Is there a gap in a qutrit chain with the move 02 ↔ 11 ↔ 20?

Each site of an infinite chain has the states |0⟩, |1⟩, |2⟩, and H = Σhᵢ, where hᵢ acts on 2 consecutive sites as P₁ + 2P₂, with orthogonal projectors on
P₁: |02⟩ − |11⟩ + 2|20⟩
P₂: the span of |01⟩, |10⟩, |22⟩
Bound Δ, the infimum of the positive spectrum over all finite defects and domain walls between zero-energy states.

All bounds are rounded outwards (lower ones down, upper ones up). The percentage width comes from the printed bounds, as does the factor after “at least”, which is rounded down.

The moves conserve the count N(1) + 2N(2). Up to period 3, the repeating patterns on which no term acts are 0 and 12.

Upper bounds. H maps a finite defect in such patterns only to other shapes and positions of it, and any positive level among these is at least Δ (z is the Bloch phase per step, tried at ±1). A search of hundreds of defects for low levels gave these examples:
- …000 2 000… and …000 11 000… form a closed class, which travels in steps of 1. On it 6H = [[5+2z+2z⁻¹,−1−2z⁻¹], [−1−2z,25]]. At z = −1 the lowest level is (13 − √145)/6 ≤ 0.1598.
- …1212 0 2121…, …2121 1 1212…, …2121 02 2121… and …1212 20 1212… form a closed class, which travels in steps of 2. On it 6H = [[5,−2−z⁻¹,2,2], [−2−z,2,−1,−2z], [2,−1,25,0], [2,−2z⁻¹,0,28]]. At z = 1 the lowest level is at most 0.0214640, a root of 36x⁴ − 360x³ + 1059x² − 768x + 16.

On 3 sites, h₁+h₂ splits the strings on which it acts into connected classes:
001 (and 5 more with this spectrum): 2
002 011 020 110 200: [[1,−1,2,0,0], [−1,13,−2,0,0], [2,−2,5,−1,2], [0,0,−1,13,−2], [0,0,2,−2,4]]/6, characteristic polynomial x(x − 1)(3x − 7)(3x² − 8x + 3), eigenvalues 0, (4 − √7)/3, 1, (4 + √7)/3, 7/3
010 (and 2 more with this spectrum): 4
021 102 111 120 201: [[1,0,−1,0,2], [0,13,−1,2,0], [−1,−1,2,−2,−2], [0,2,−2,4,0], [2,0,−2,0,16]]/6, characteristic polynomial x(36x⁴ − 216x³ + 407x² − 248x + 36), eigenvalues 0, 0.209, 0.763, 2.26, 2.76
022 112 202 211 220: [[13,−1,2,0,0], [−1,1,−2,0,0], [2,−2,5,−1,2], [0,0,−1,1,−2], [0,0,2,−2,16]]/6, characteristic polynomial x(9x⁴ − 54x³ + 101x² − 59x + 6), eigenvalues 0, 0.128, 0.830, 2.26, 2.78

Lower bounds. Let εₘ be the least nonzero level of m consecutive terms with open ends. Terms more than 1 apart commute, so their products are ≥ 0, and ‖h‖ ≤ 2. Squaring the block and adding its translates, as Knabe did, then gives Δ ≥ (mεₘ − 2)/(m − 1), which no length below makes positive. More flexibly, a semidefinite program makes Σᵢⱼhᵢhⱼ/(m − |i − j|) − γΣhᵢ/m + Y⊗1 − 1⊗Y ≥ 0 on the block, where Y acts on the excited states of m − 1 terms, within each class of strings that they connect. Over all translates Y cancels and only distant products are missing, so H² ≥ γH and Δ ≥ γ.
m | largest matrix | εₘ ≥ | in the class of | unknowns in Y | γ | seconds
2 | 5 | 0.1277 | 022 | 4 | fails (≈ −0.76) | 0.02
3 | 15 | 0.0959 | 0022 | 39 | fails (≈ −0.030) | 0.04
4 | 29 | 0.0740 | 02212 | 288 | 0.0214639 | 0.3
5 | 87 | 0.0644 | 021212 | – | not run | 0.09
6 | 181 | 0.0513 | 0221212 | – | not run | 0.3

What mattered at m = 4. Each version of that inequality is limited by a worst block state (uncertified), whose products at distance 0, 1, … add up to about the best γ, in units of its energy. With Y = 0 it has 6, 29, 42, 23% of its energy on successive terms, whereas Y forces equal shares.
version | % of its energy in the leading parts of h | products by distance | γ
Y = 0 | P₁: 68, P₂: 32 | 1.323, −1.681, 0.049, 0.003 | none
no products beyond distance 1 | P₁: 71, P₂: 29 | 1.293, −1.654 | none
full | P₁: 88, P₂: 12 | 1.1179, −1.3323, 0.2358, ≈0 | 0.0214639

So 0.0214639 ≤ Δ ≤ 0.0214640, a width of under 0.001% of the upper bound. The level ε₆ exceeds Δ by a factor of at least 2.3.